Several small T2′ blocks in place of one large one

Example 1: MgF at 1.73 Å (doublet), in 6-31G

MgF, with its nuclei 1.73 Å apart along z. We keep 9 electrons in 16 localized ROHF/6-31G orbitals of the doublet, and freeze 12 core electrons. Filled in Hartree–Fock: 1 = s(F), 2 = pz(F), 3 = px(F), 4 = py(F). Half filled: 5 = s(Mg). Empty: 6 = px(Mg), 7 = py(Mg), 8 = sp(Mg). Outer (empty, and beyond the valence shells): 9–12 = s, px, py, pz on Mg; 13–16 = s, px, py, pz on F.

H is the Hamiltonian in these orbitals, defined by its integrals rounded to doubles, and E₀ is its lowest doublet energy, in this finite basis and not the continuum. Energies are in millihartree, measured from the Hartree–Fock energy, rounded to −299.06060 hartree. Hartree–Fock means the solution that our iterations reach, which need not be the lowest. Bounds are proved, rounding errors included, and other numbers are only computed. The bounds are rounded outwards, and the windows between them come from the printed numbers. A solve can stop short of its optimum, usually by under 0.1 millihartree, so two solves of the same program can differ slightly.

A lower bound L comes from a semidefinite program that writes H − L as a sum of squares, plus terms that vanish at this electron number and spin. The P, Q and G conditions supply the squares O†O in which O is a sum of terms a_p a_q (P), of terms a†_p a†_q (Q), or of terms a†_p a_q and a constant (G). The T2′ condition supplies (C + u)†(C + u) + (C + v)(C + v)†, whose three-body parts cancel. Here C is a sum of cubic terms a†_p a_q a_r, and u and v are sums of single annihilators. We take the state with S_z = S, and use the terms of T2′ that change S_z by ½. The dual program minimizes the energy over one- and two-electron density matrices that give the vanishing terms a zero mean and no allowed square a negative one. No real state need have these relaxed density matrices. A square's mean is a quadratic form in its coefficients, so each condition says that this form's matrix has no negative eigenvalue. To write it, we normal-order the terms with respect to Hartree–Fock, and count distinct products of spin-orbital operators as orthonormal.

An upper bound comes from a trial state, for which we try two or more choices of orbitals and starting point, suggested by a rough solve with T2′, and keep the most promising. Apart from the bound, we compute the state's second-order perturbation correction, from a random sample of its terms if there are too many to sum.

A selected-CI trial state of about 200,000 determinants in natural orbitals gives E₀ ≤ −136.46, and second-order perturbation theory would lower its energy by less than 0.01. P, Q and G give E₀ ≥ −149.70, so the window between the bounds is 13.24 wide.

The whole T2′ matrix has rows for 16³ = 4096 index triples pqr. It gives E₀ ≥ −136.86, a window of 0.40. Diagonalizing a matrix costs the cube of its size, so it can be cheaper to impose positivity on several smaller blocks of it, which may overlap. Each C then holds the triples of one block, with u and v ranging over all orbitals. We count the cost as the sum of the cubes of the blocks' sizes, relative to 4096³. Some blocks are built from these groups of orbitals. A group's change in occupation is the sum of |occupation − Hartree–Fock occupation| over its orbitals.
group | orbitals | change in occupation in the trial state
filled(F) | 1–4 | 0.085
s(Mg) | 5 | 0.001
empty(Mg) | 6–8 | 0.031
outer s(Mg) | 9 | 0.003
outer p(Mg) | 10–12 | 0.004
outer s(F) | 13 | 0.007
outer p(F) | 14–16 | 0.042

We first compare some ways to form the blocks. For each block we give its number of triples, and its lowest eigenvalue at the relaxed density matrices of P, Q and G. Eigenvalues are in thousandths. A negative eigenvalue is a violation, and any above −0.05 is shown as 0. In a pattern such as o†oe, the letters say whether p, q and r are occupied (o) or empty (e) in Hartree–Fock, with q and r in either order, and ∗ is any orbital.

(a) One block for each group, holding the triples with any index in that group.
filled(F): 2368, −8.0; s(Mg): 721, −2.4; empty(Mg): 1899, −2.5; outer s(Mg): 721, −0.1; outer p(Mg): 1899, −0.2; outer s(F): 721, −1.2; outer p(F): 1899, −3.8.
The cost is 0.51, and E₀ ≥ −137.48, a window of 1.02.

(b) One block for each group, holding the triples with at least two indices in that group.
filled(F): 640, −3.5; s(Mg): 46, 0; empty(Mg): 378, 0; outer s(Mg): 46, 0; outer p(Mg): 378, 0; outer s(F): 46, 0; outer p(F): 378, −0.3.
The cost is 0.0062, and E₀ ≥ −142.93, a window of 6.47.

(c) One block for each group, holding the triples with p and at least one of q and r in that group.
filled(F): 448, −1.2; s(Mg): 31, 0; empty(Mg): 261, 0; outer s(Mg): 31, 0; outer p(Mg): 261, 0; outer s(F): 31, 0; outer p(F): 261, −0.3.
The cost is 0.0021, and E₀ ≥ −149.40, a window of 12.94.

(d) One block for each group, holding the triples with both q and r in that group.
filled(F): 256, −2.5; s(Mg): 16, 0; empty(Mg): 144, 0; outer s(Mg): 16, 0; outer p(Mg): 144, 0; outer s(F): 16, 0; outer p(F): 144, 0.
The cost is 3.7×10⁻⁴, and E₀ ≥ −144.93, a window of 8.47.

(e) One block for each group, holding the triples with one of q and r in that group and the other occupied.
filled(F): 384, −3.6; s(Mg): 144, 0; empty(Mg): 480, −0.1; outer s(Mg): 160, 0; outer p(Mg): 480, 0; outer s(F): 160, 0; outer p(F): 480, −0.4.
The cost is 0.0058, and E₀ ≥ −143.13, a window of 6.67.

(f) One block for each pattern of occupied and empty orbitals.
o†oo: 125, 0; o†oe: 550, −1.2; o†ee: 605, −2.7; e†oo: 275, −3.0; e†oe: 1210, −1.8; e†ee: 1331, −0.2.
The cost is 0.066, and E₀ ≥ −143.62, a window of 7.16.

(g) One block for occupied p and one for empty p.
o†∗∗: 1280, −5.7; e†∗∗: 2816, −4.9.
The cost is 0.36, and E₀ ≥ −140.09, a window of 3.63.

Of those with at least four blocks and a cost under 0.2, (b) is the best, so we start from it and merge blocks. Each round tries several pairs, and keeps the merger that gains most. The tables give the merged block's lowest and fifth-lowest eigenvalues, at the relaxed density matrices before the merger. A round's candidates are the mergers that keep the cost under 0.8. If there are more than ten, we find the five lowest eigenvalues for each, and try the seven with the lowest sum and three others at random. We stop once we have 96% of the whole matrix's gain, or when a round has fewer than two candidates.

Round 1, with the blocks B1 = filled(F), B2 = s(Mg), B3 = empty(Mg), B4 = outer s(Mg), B5 = outer p(Mg), B6 = outer s(F) and B7 = outer p(F). We try 10 of the 21 candidates.
merger | triples | lowest eigenvalue | fifth
B1+B2 | 686 | −2.9 | −2.3
B1+B3 | 1018 | −1.3 | −1.2
B1+B4 | 686 | −0.1 | 0
B1+B5 | 1018 | −0.1 | −0.1
B1+B6 | 686 | −0.2 | 0
B1+B7 | 1018 | −1.0 | −0.5
B2+B4 | 92 | 0 | 0
B2+B5 | 424 | 0 | 0
B2+B6 | 92 | 0 | 0
B3+B7 | 756 | −0.3 | 0
Gains (here and below, from the unrounded bounds), largest first: B1+B3 0.87, B1+B2 0.84, B1+B7 0.79, B1+B5 0.13, B1+B6 0.07, B1+B4 0.06, B2+B4 0.00, B2+B5 0.00, B2+B6 0.00, B3+B7 0.00.
With B1+B3 the cost is 0.017, and E₀ ≥ −142.06, a window of 5.60.

Round 2, with the blocks B1 = filled(F) + empty(Mg), B2 = s(Mg), B3 = outer s(Mg), B4 = outer p(Mg), B5 = outer s(F) and B6 = outer p(F). We try 10 of the 15 candidates.
merger | triples | lowest eigenvalue | fifth
B1+B2 | 1064 | −1.9 | −1.0
B1+B3 | 1064 | −0.1 | −0.1
B1+B4 | 1396 | −0.2 | −0.1
B1+B5 | 1064 | −0.2 | −0.1
B1+B6 | 1396 | −0.7 | −0.5
B2+B3 | 92 | 0 | 0
B2+B4 | 424 | 0 | 0
B3+B4 | 424 | 0 | 0
B3+B5 | 92 | 0 | 0
B4+B6 | 756 | 0 | 0
Gains, largest first: B1+B6 0.90, B1+B2 0.75, B1+B4 0.20, B1+B5 0.11, B1+B3 0.10, B2+B3 0.00, B2+B4 0.00, B3+B4 0.00, B3+B5 0.00, B4+B6 0.00.
With B1+B6 the cost is 0.040, and E₀ ≥ −141.15, a window of 4.69.

Round 3, with the blocks B1 = filled(F) + empty(Mg) + outer p(F), B2 = s(Mg), B3 = outer s(Mg), B4 = outer p(Mg) and B5 = outer s(F).
merger | triples | lowest eigenvalue | fifth
B1+B2 | 1442 | −1.2 | −0.6
B1+B3 | 1442 | −0.2 | −0.1
B1+B4 | 1774 | −0.3 | −0.1
B1+B5 | 1442 | −0.3 | −0.2
B2+B3 | 92 | 0 | 0
B2+B4 | 424 | 0 | 0
B2+B5 | 92 | 0 | 0
B3+B4 | 424 | 0 | 0
B3+B5 | 92 | 0 | 0
B4+B5 | 424 | 0 | 0
Gains, largest first: B1+B2 0.63, B1+B5 0.40, B1+B4 0.22, B1+B3 0.09, B2+B3 0.00, B2+B4 0.00, B2+B5 0.00, B3+B4 0.00, B3+B5 0.00, B4+B5 0.00.
With B1+B2 the cost is 0.044, and E₀ ≥ −140.53, a window of 4.07.

Round 4, with the blocks B1 = filled(F) + s(Mg) + empty(Mg) + outer p(F), B2 = outer s(Mg), B3 = outer p(Mg) and B4 = outer s(F).
merger | triples | lowest eigenvalue | fifth
B1+B2 | 1488 | −0.1 | 0
B1+B3 | 1820 | −0.1 | −0.1
B1+B4 | 1488 | −0.2 | −0.1
B2+B3 | 424 | 0 | 0
B2+B4 | 92 | 0 | 0
B3+B4 | 424 | 0 | 0
Gains, largest first: B1+B4 0.23, B1+B3 0.16, B1+B2 0.04, B2+B3 0.00, B2+B4 0.00, B3+B4 0.00.
With B1+B4 the cost is 0.049, and E₀ ≥ −140.29, a window of 3.83.

Round 5, with the blocks B1 = filled(F) + s(Mg) + empty(Mg) + outer s(F) + outer p(F), B2 = outer s(Mg) and B3 = outer p(Mg).
merger | triples | lowest eigenvalue | fifth
B1+B2 | 1534 | 0 | 0
B1+B3 | 1866 | −0.1 | 0
B2+B3 | 424 | 0 | 0
Gains, largest first: B1+B3 0.12, B1+B2 0.02, B2+B3 0.00.
With B1+B3 the cost is 0.095, and E₀ ≥ −140.18, a window of 3.72.

Leaving aside the mergers that we didn't keep, the choices that nothing as cheap beats are, in order of cost, (d), (e), (b), round 1, round 2, round 3, round 4, round 5, (g), (a) and the whole matrix, whose cost is 1.

Example 2: BeBr at 3.15 Å (doublet), in 6-31G

The definitions and methods carry over from above, with every symbol now referring to this example.

BeBr, with its nuclei 3.15 Å apart along z. We keep 9 electrons in 21 localized ROHF/6-31G orbitals of the doublet, and freeze 30 core electrons. Filled in Hartree–Fock: 1 = σ(Be–Br), 2 = s(Br), 3 = px(Br), 4 = py(Br). Half filled: 5 = s(Be). Empty: 6 = px(Be), 7 = py(Be), 8 = σ*(Be–Br). Outer (empty, and beyond the valence shells): 9–12 = s, px, py, pz on Be; 13–21 = s, px, py, pz, dxy, dyz, dz², dxz, dx²−y² on Br.

Energies are in millihartree, measured from the Hartree–Fock energy, rounded to −2586.61263 hartree.

A selected-CI trial state of about 400,000 determinants in natural orbitals gives E₀ ≤ −78.26, and second-order perturbation theory would lower its energy by less than 0.01. P, Q and G give E₀ ≥ −88.49, so the window between the bounds is 10.23 wide.

The whole T2′ matrix has rows for 21³ = 9261 index triples pqr. It gives E₀ ≥ −78.64, a window of 0.38. We count the cost as the sum of the cubes of the blocks' sizes, relative to 9261³. Some blocks are built from these groups of orbitals.
group | orbitals | change in occupation in the trial state
σ(Be–Br) | 1, 8 | 0.405
filled(Br) | 2–4 | 0.056
s(Be) | 5 | 0.107
empty(Be) | 6, 7 | 0.084
outer(Be) | 9–12 | 0.007
outer(Br) | 13–21 | 0.037

(a) One block for each group, holding the triples with p in that group.
σ(Be–Br): 882, −3.5; filled(Br): 1323, −3.0; s(Be): 441, −2.3; empty(Be): 882, −2.3; outer(Be): 1764, −0.1; outer(Br): 3969, −2.0.
The cost is 0.090, and E₀ ≥ −86.10, a window of 7.84.

(b) One block for each group, holding the triples with q or r in that group.
σ(Be–Br): 1680, −7.2; filled(Br): 2457, −3.9; s(Be): 861, −4.7; empty(Be): 1680, −2.6; outer(Be): 3192, −0.2; outer(Br): 6237, −4.4.
The cost is 0.38, and E₀ ≥ −81.93, a window of 3.67.

(c) One block for each group, holding the triples with at least two indices in that group.
σ(Be–Br): 236, −2.3; filled(Br): 513, −0.8; s(Be): 61, 0; empty(Be): 236, −1.8; outer(Be): 880, 0; outer(Br): 3645, −2.3.
The cost is 0.062, and E₀ ≥ −86.90, a window of 8.64.

(d) One block for each group, holding the triples with p and at least one of q and r in that group.
σ(Be–Br): 160, −1.6; filled(Br): 351, 0; s(Be): 41, 0; empty(Be): 160, −1.7; outer(Be): 608, 0; outer(Br): 2673, −1.5.
The cost is 0.024, and E₀ ≥ −87.46, a window of 9.20.

(e) One block for each group, holding the triples with one of q and r in that group and the other occupied.
σ(Be–Br): 399, −3.9; filled(Br): 441, −2.1; s(Be): 189, −1.4; empty(Be): 420, −2.2; outer(Be): 840, 0; outer(Br): 1890, −2.5.
The cost is 0.0095, and E₀ ≥ −85.28, a window of 7.02.

(f) One block for each number of occupied orbitals among q and r.
∗†oo: 525, −5.4; ∗†oe: 3360, −4.2; ∗†ee: 5376, −2.2.
The cost is 0.24, and E₀ ≥ −83.09, a window of 4.83.

Of those with at least four blocks and a cost under 0.2, (e) is the best, so we start from it and merge blocks.

Round 1, with the blocks B1 = σ(Be–Br), B2 = filled(Br), B3 = s(Be), B4 = empty(Be), B5 = outer(Be) and B6 = outer(Br). We try 10 of the 15 candidates.
merger | triples | lowest eigenvalue | fifth
B1+B2 | 714 | −2.1 | −1.1
B1+B3 | 546 | −1.8 | −1.0
B1+B4 | 819 | −2.0 | −1.2
B1+B6 | 2289 | −2.1 | −1.3
B2+B3 | 504 | −1.2 | −0.6
B2+B6 | 2331 | −1.1 | −0.8
B3+B4 | 609 | −1.4 | −1.1
B3+B5 | 1029 | −0.2 | 0
B4+B5 | 1260 | −0.2 | −0.1
B5+B6 | 2730 | −0.3 | −0.1
Gains (here and below, from the unrounded bounds), largest first: B2+B6 1.6, B1+B2 1.5, B1+B6 1.5, B1+B4 0.42, B1+B3 0.37, B2+B3 0.35, B3+B4 0.18, B5+B6 0.14, B4+B5 0.03, B3+B5 0.01.
With B2+B6 the cost is 0.017, and E₀ ≥ −83.69, a window of 5.43.

Round 2, with the blocks B1 = σ(Be–Br), B2 = filled(Br) + outer(Br), B3 = s(Be), B4 = empty(Be) and B5 = outer(Be).
merger | triples | lowest eigenvalue | fifth
B1+B2 | 2604 | −2.4 | −1.7
B1+B3 | 546 | −1.7 | −0.9
B1+B4 | 819 | −1.6 | −1.1
B1+B5 | 1239 | −0.4 | −0.1
B2+B3 | 2394 | −1.3 | −0.8
B2+B4 | 2751 | −1.2 | −0.9
B2+B5 | 3171 | −0.3 | −0.2
B3+B4 | 609 | −1.4 | −0.6
B3+B5 | 1029 | −0.1 | 0
B4+B5 | 1260 | −0.2 | −0.1
Gains, largest first: B1+B2 2.5, B2+B3 0.57, B2+B4 0.55, B1+B4 0.36, B2+B5 0.35, B1+B3 0.34, B3+B4 0.16, B1+B5 0.05, B4+B5 0.02, B3+B5 0.01.
With B1+B2 the cost is 0.023, and E₀ ≥ −81.16, a window of 2.90.

Round 3, with the blocks B1 = σ(Be–Br) + filled(Br) + outer(Br), B2 = s(Be), B3 = empty(Be) and B4 = outer(Be).
merger | triples | lowest eigenvalue | fifth
B1+B2 | 2625 | −0.6 | −0.5
B1+B3 | 3024 | −1.3 | −0.9
B1+B4 | 3444 | −0.4 | −0.1
B2+B3 | 609 | −0.9 | −0.2
B2+B4 | 1029 | 0 | 0
B3+B4 | 1260 | −0.1 | −0.1
Gains, largest first: B1+B3 0.79, B1+B4 0.36, B1+B2 0.28, B2+B3 0.01, B3+B4 0.01, B2+B4 0.00.
With B1+B3 the cost is 0.036, and E₀ ≥ −80.36, a window of 2.10.

Round 4, with the blocks B1 = σ(Be–Br) + filled(Br) + empty(Be) + outer(Br), B2 = s(Be) and B3 = outer(Be).
merger | triples | lowest eigenvalue | fifth
B1+B2 | 3045 | −0.6 | −0.4
B1+B3 | 3864 | −0.3 | −0.1
B2+B3 | 1029 | 0 | 0
Gains, largest first: B1+B3 0.37, B1+B2 0.23, B2+B3 0.00.
With B1+B3 the cost is 0.073, and E₀ ≥ −80.00, a window of 1.74.

Leaving aside the mergers that we didn't keep, the choices that nothing as cheap beats are, in order of cost, (e), round 1, round 2, round 3, round 4 and the whole matrix, whose cost is 1.

Example 3: Cl···H···N=CH₂ with H1 1.98 Å from Cl and 1.06 Å from N (doublet), in the valence orbitals of 6-31G

The definitions and methods carry over from above, with every symbol now referring to this example.

The reacting complex Cl···H···N=CH₂, with H1 1.98 Å from Cl and 1.06 Å from N, in a straight line. Its nuclei are fixed at these points, in Å:
H1 0.372 0.325 0
Cl −0.007 −1.619 0
N 0.576 1.365 0
C −0.426 2.111 0
H5 −1.475 1.795 0
H6 −0.256 3.181 0
We keep 19 electrons in 15 localized ROHF/6-31G valence orbitals of the doublet, freeze 14 core electrons and leave out everything beyond the span of the intrinsic atomic orbitals (built on a minimal ANO-RCC basis). Filled in Hartree–Fock: 1 = σ(H1–N), 2 = s(Cl), 3 = p(Cl), 4 = pz(Cl), 5 = sp(N), 6 = σ(N–C), 7 = πz(N–C), 8 = σ(C–H5), 9 = σ(C–H6). Half filled: 10 = p′(Cl). Empty: 11 = σ*(H1–N), 12 = σ*(N–C), 13 = πz*(N–C), 14 = σ*(C–H5), 15 = σ*(C–H6).

Energies are in millihartree, measured from the Hartree–Fock energy, rounded to −553.40726 hartree.

A selected-CI trial state of about 500,000 determinants in localized orbitals gives E₀ ≤ −145.5, and second-order perturbation theory would lower its energy by less than 0.01. P, Q and G give E₀ ≥ −186.4, so the window between the bounds is 40.9 wide.

The whole T2′ matrix has rows for 15³ = 3375 index triples pqr. It gives E₀ ≥ −146.5, a window of 1.0. We count the cost as the sum of the cubes of the blocks' sizes, relative to 3375³. Some blocks are built from these groups of orbitals.
group | orbitals | change in occupation in the trial state
σ(H1–N) | 1, 11 | 0.058
filled(Cl) | 2–4 | 0.007
sp(N) | 5 | 0.016
σ(N–C) | 6, 12 | 0.040
πz(N–C) | 7, 13 | 0.162
C–H bonds | 8, 9, 14, 15 | 0.092
p′(Cl) | 10 | 0.016

(a) One block for each group, holding the triples with q or r in that group.
σ(H1–N): 840, −13.5; filled(Cl): 1215, −1.2; sp(N): 435, −4.0; σ(N–C): 840, −12.1; πz(N–C): 840, −22.5; C–H bonds: 1560, −18.2; p′(Cl): 435, −4.7.
The cost is 0.20, and E₀ ≥ −157.0, a window of 11.5.

(b) One block for each group, holding the triples with at least two indices in that group.
σ(H1–N): 164, −2.8; filled(Cl): 351, 0; sp(N): 43, 0; σ(N–C): 164, −3.8; πz(N–C): 164, −8.4; C–H bonds: 592, −11.5; p′(Cl): 43, 0.
The cost is 0.0069, and E₀ ≥ −174.5, a window of 29.0.

(c) One block for each group, holding the triples with p and at least one of q and r in that group.
σ(H1–N): 112, −2.1; filled(Cl): 243, 0; sp(N): 29, 0; σ(N–C): 112, −2.5; πz(N–C): 112, −6.8; C–H bonds: 416, −10.4; p′(Cl): 29, 0.
The cost is 0.0024, and E₀ ≥ −178.5, a window of 33.0.

(d) One block for each pattern of occupied and empty orbitals.
o†oo: 1000, −6.6; o†oe: 1000, −8.3; o†ee: 250, −13.8; e†oo: 500, −12.3; e†oe: 500, −7.2; e†ee: 125, −2.9.
The cost is 0.059, and E₀ ≥ −165.3, a window of 19.8.

(e) One block for each number of occupied orbitals among q and r.
∗†oo: 1500, −16.1; ∗†oe: 1500, −9.8; ∗†ee: 375, −14.3.
The cost is 0.18, and E₀ ≥ −155.2, a window of 9.7.

(f) One block for occupied p and one for empty p.
o†∗∗: 2250, −22.0; e†∗∗: 1125, −18.9.
The cost is 0.33, and E₀ ≥ −152.5, a window of 7.0.

Of those with at least four blocks and a cost under 0.2, (d) is the best, so we start from it and merge blocks.

Round 1, with the blocks B1 = o†oo, B2 = o†oe, B3 = o†ee, B4 = e†oo, B5 = e†oe and B6 = e†ee. We try 10 of the 15 candidates.
merger | triples | lowest eigenvalue | fifth
B1+B2 | 2000 | −5.6 | −4.4
B1+B3 | 1250 | −5.6 | −5.0
B1+B4 | 1500 | −7.6 | −4.3
B1+B5 | 1500 | −3.2 | −2.8
B1+B6 | 1125 | −2.9 | −1.1
B2+B3 | 1250 | −7.6 | −6.2
B2+B4 | 1500 | −8.3 | −5.7
B2+B5 | 1500 | −5.4 | −4.6
B4+B5 | 1000 | −6.5 | −4.4
B5+B6 | 625 | −5.0 | −2.5
Gains (here and below, from the unrounded bounds), largest first: B2+B4 7.0, B2+B3 6.7, B1+B4 6.3, B2+B5 5.9, B1+B2 4.2, B1+B3 3.1, B4+B5 2.8, B1+B5 2.6, B5+B6 0.77, B1+B6 0.43.
With B2+B4 the cost is 0.12, and E₀ ≥ −158.3, a window of 12.8.

Round 2, with the blocks B1 = o†oo, B2 = o†oe + e†oo, B3 = o†ee, B4 = e†oe and B5 = e†ee.
merger | triples | lowest eigenvalue | fifth
B1+B2 | 2500 | −4.8 | −3.5
B1+B3 | 1250 | −1.7 | −1.4
B1+B4 | 1500 | −1.7 | −1.5
B1+B5 | 1125 | −0.8 | 0
B2+B3 | 1750 | −5.9 | −4.1
B2+B4 | 2000 | −4.4 | −3.4
B2+B5 | 1625 | −2.2 | −1.8
B3+B4 | 750 | −1.0 | −0.7
B3+B5 | 375 | −2.0 | −0.7
B4+B5 | 625 | −1.4 | −0.7
Gains, largest first: B2+B3 4.9, B1+B2 4.8, B2+B4 4.4, B1+B3 1.3, B2+B5 1.3, B3+B4 1.2, B1+B4 0.97, B3+B5 0.71, B4+B5 0.11, B1+B5 0.05.
With B2+B3 the cost is 0.17, and E₀ ≥ −153.4, a window of 7.9.

Round 3, with the blocks B1 = o†oo, B2 = o†oe + o†ee + e†oo, B3 = e†oe and B4 = e†ee.
merger | triples | lowest eigenvalue | fifth
B1+B2 | 2750 | −2.3 | −1.9
B1+B3 | 1500 | −1.3 | −0.9
B1+B4 | 1125 | −0.6 | 0
B2+B3 | 2250 | −3.9 | −3.0
B2+B4 | 1875 | −3.4 | −1.9
B3+B4 | 625 | −1.3 | −1.0
Gains, largest first: B2+B3 3.3, B2+B4 3.3, B1+B2 2.7, B1+B3 0.26, B3+B4 0.11, B1+B4 0.05.
With B2+B3 the cost is 0.32, and E₀ ≥ −150.1, a window of 4.6.

Round 4, with the blocks B1 = o†oo, B2 = o†oe + o†ee + e†oo + e†oe and B3 = e†ee.
merger | triples | lowest eigenvalue | fifth
B1+B3 | 1125 | −0.1 | 0
B2+B3 | 2375 | −2.0 | −1.4
Gains, largest first: B2+B3 1.5, B1+B3 0.00.
With B2+B3 the cost is 0.37, and E₀ ≥ −148.6, a window of 3.1.

Leaving aside the mergers that we didn't keep, the choices that nothing as cheap beats are, in order of cost, (c), (b), (d), round 1, round 2, round 3, round 4 and the whole matrix, whose cost is 1.